Onsager's bound for 32 ions in a round harmonic trap

32 classical point ions move in three dimensions: 10 of kind A (charge q = 1, stiffness s = 1), 4 of kind B (charge q = 1, stiffness s = 2), 10 of kind C (charge q = 2, stiffness s = 4) and 8 of kind D (charge q = 2, stiffness s = 8). A pair at distance r has the energy qq′/r, and the trap gives each particle qsρ²/2, where ρ is its distance from the centre. A charge 10 of the same sign is fixed at the centre. Enclose the lowest energy E₀.

Bounds are rounded outwards (lower ones down, upper ones up). Percentage gaps come from the printed bounds.

Onsager's idea is to smear each charge over a ball of radius a. By Newton's theorem that can only lower the repulsions, and it adds the self-energy 3q²/(5a). The result is a charged fluid, whose energy is convex in its density, so it can't lie below the fluid's equilibrium.

The fluid. A layer that encloses the charge y balances at ρ³ = y/s, and adds (3/2)(sy²)^(1/3) per unit charge, whose integral is 0.9(sy⁵)^(1/3). Stiffer kinds lie inside, with empty gaps between them.
kind | y | ρ | energy
D | 10 to 26 | 1.077 to 1.481 | 327.19
C | 26 to 46 | 1.866 to 2.257 | 517.71
B | 46 to 50 | 2.844 to 2.924 | 99.84
A | 50 to 60 | 3.684 to 3.915 | 216.87
The total is 1161.61.

Smearing also raises a particle's trap energy by (3/10)qsa². The two costs are least at a³ = q/s, when the ball has the fluid's density, and then total 0.9q²/a. The table uses the unrounded a.
kind | a | cost each | cost in all
A | 1 | 0.9 | 9.00
B | 0.7937 | 1.13393 | 4.54
C | 0.7937 | 4.53572 | 45.36
D | 0.63 | 5.71464 | 45.72
Subtracting 104.62 gives E₀ ≥ 1056.9.

The best of 300 numerical descents gives 1056.9 ≤ E₀ ≤ 1080.2. Its particles lie at these ρ:
kind | fluid | crystal | 2a | median distance to the nearest particle of any kind
A | 3.68–3.91 | 10 at 3.70–3.73 | 2.00 | 2.40
B | 2.84–2.92 | 4 at 2.80–2.81 | 1.59 | 1.80
C | 1.87–2.26 | 10 at 1.94–1.98 | 1.59 | 1.43
D | 1.08–1.48 | 8 at 1.27–1.29 | 1.26 | 1.32

Overlapping balls account for under 0.1% of the gap (uncertified, from unrounded values): 7 CD pairs within 1.42, the closest at 1.37. The rest is the smeared crystal's energy above the fluid's. Relative to the correlation energy, 81.41, by which the crystal undercuts the 1161.61 of the fluid, the gap is 29%. Other shapes, each at its best size, do no better:
smearing | lower bound | gap
hollow spheres | 1051.7 | 35%
Gaussian clouds | 1053.4 | 33%
balls of one radius, 0.725 | 1054.7 | 31%

By the virial theorem the trap holds a third of E₀, so in any ground state its energy is between 352.3 and 360.1.